Freezing one spin at a time: a lower bound for a 10-site piece of the square lattice in the Hubbard model

The sites, with one orbital each, lie on a square grid:

 1   2
 3   4   5   6
     7   8   9
    10

The 12 nearest-neighbour bonds are 1–2, 3–4–5–6, 7–8–9, 1–3, 2–4, 4–7, 5–8, 6–9 and 7–10. The Hamiltonian is H = −t Σ hᵢⱼ + U Σ nᵢ↑nᵢ↓, where hᵢⱼ = Σσ (c†ᵢσ cⱼσ + h.c.) hops along a bond. Here t = 1 and U = 3, so energies are in units of t.

We bound E₀, the lowest energy of this finite lattice model with eight electrons, from below using only 10×10 matrices.

Bounds are rounded outwards (lower ones down, upper ones up), unless marked “about”. Gaps and percentages come from the printed numbers.

The one-electron levels are ±2.675, ±1.820, ±1.160, ±0.434 and 0 (twice), so eight free electrons close a shell below a gap of 0.434. Minimizing the one-body part and the interaction separately gives about −12.18. From above, the best determinant found, which breaks spin symmetry with |n↑ − n↓| up to 0.70, gives −7.728 and a Lanczos vector of spin 0 over 44,100 determinants gives E₀ ≤ −8.541, a correlation energy of 0.813.

Every multiplet has a state with four electrons of each spin. Write H = H↑ + H↓, where H↑ has the up spins' one-body terms and half of the interaction. The down electrons don't move in H↑ (a Falicov–Kimball model), so its minimum is found by freezing them on four sites, raising those by 1.5, and filling the lowest four levels. H↓ has the same minimum. There are 210 patterns, in 154 symmetry classes, and all were bounded in interval arithmetic in <0.01 s. These are the lowest eight and the highest two. A bond is cut if just one of its ends holds a frozen electron.

frozen on | equivalent patterns | bonds cut | moving electrons there | energy ≥
{2, 3, 6, 10} | 1 | 7 | 0.59 | −4.8137
{2, 3, 8, 10} | 1 | 8 | 0.61 | −4.8004
{2, 3, 6, 8} | 1 | 9 | 0.66 | −4.7615
{2, 3, 9, 10} | 1 | 7 | 0.57 | −4.7530
{2, 3, 5, 10} | 1 | 8 | 0.57 | −4.7399
{2, 6, 8, 10} | 2 | 8 | 0.62 | −4.7381
{2, 6, 9, 10} | 2 | 5 | 0.55 | −4.6878
{2, 3, 6, 9} | 1 | 6 | 0.60 | −4.6854
{1, 4, 5, 7} | 1 | 8 | not unique | −4.0952
{4, 7, 8, 10} | 1 | 5 | 0.61 | −4.0937

With {2, 3, 6, 10} frozen, the filled levels are −2.467, −1.330, −0.678 and −0.338, and the next is 0.461. Before rounding, the filled levels add up to the table's first energy, so E₀ ≥ 2×(−4.8137) = −9.6274. That closes 70% of the distance from −12.18 to the upper bound and leaves 134% of the correlation energy.

Nothing yet makes the frozen and the moving electrons share one density, as the two spins do at Sᶻ = 0 in any multiplet. Adding Σ wᵢ(nᵢ↑ − nᵢ↓) to H↑ and subtracting it from H↓ leaves H unchanged, and keeps the halves mirror images. A moving electron now pays wᵢ and a frozen one −wᵢ. The table gives mean densities per spin and site for the pattern above, each rounded on its own, and tuned values of w, with w₁ = 0.

equivalent sites | frozen | moving | trial state | w
1 | 0 | 0.67 | 0.45 | 0
2, 3 | 1 | 0.16 | 0.48 | −0.07
4 | 0 | 0.52 | 0.39 | 0.07
5 | 0 | 0.61 | 0.36 | 0.02
6 | 1 | 0.16 | 0.35 | −0.04
7 | 0 | 0.66 | 0.43 | 0.09
8 | 0 | 0.42 | 0.33 | −0.03
9 | 0 | 0.53 | 0.37 | 0
10 | 1 | 0.12 | 0.38 | −0.07

lowest patterns now | bonds cut | filled levels' sum ≥ | Σw over the pattern | energy ≥
{2, 6, 7, 8} | 8 | −4.5795 | −0.05 | −4.5295
{2, 3, 6, 8} | 9 | −4.7371 | −0.21 | −4.5271
{1, 4, 5, 10} | 8 | −4.5065 | 0.02 | −4.5265
{2, 3, 6, 7} | 9 | −4.6150 | −0.09 | −4.5250
{4, 5, 9, 10} | 8 | −4.5047 | 0.02 | −4.5247
{2, 5, 7, 10} | 7 | −4.5531 | −0.03 | −4.5231

So E₀ ≥ 2×(−4.5295) = −9.0590, and the gap shrinks by 52%, to 64% of the correlation energy. For other U and electron numbers N the same steps give:

U | N | a lowest pattern at w = 0 | bonds cut | E₀ ≥ | with tuned w | E₀ ≤ (determinant)
−4 | 8 | {1, 5, 7, 9} | 10 | −22.667 | −22.470 | −20.773
0.5 | 8 | {2, 3, 6, 10} | 7 | −11.626 | −11.398 | −11.326
2 | 8 | {2, 3, 6, 10} | 7 | −10.295 | −9.769 | −8.913
4 | 8 | {2, 3, 6, 10} | 7 | −9.094 | −8.517 | −6.814
8 | 8 | {2, 6, 9, 10} | 5 | −7.947 | −7.387 | −4.971
16 | 8 | {2, 6, 9, 10} | 5 | −7.331 | −6.914 | −4.571
3 | 2 | {10} | 1 | −5.313 | −5.092 | −4.940
3 | 4 | {7, 10} | 2 | −8.694 | −8.166 | −7.646
3 | 6 | {2, 5, 10} | 6 | −9.902 | −9.538 | −8.542
3 | 10 | {2, 3, 5, 7, 9} | 12 | −7.989 | −7.989 | −6.313
3 | 12 | {1, 4, 5, 7, 8, 9} | 7 | −3.628 | −3.059 | −1.728
3 | 14 | {1, 2, 4, 6, 7, 8, 9} | 6 | 2.098 | 2.462 | 3.458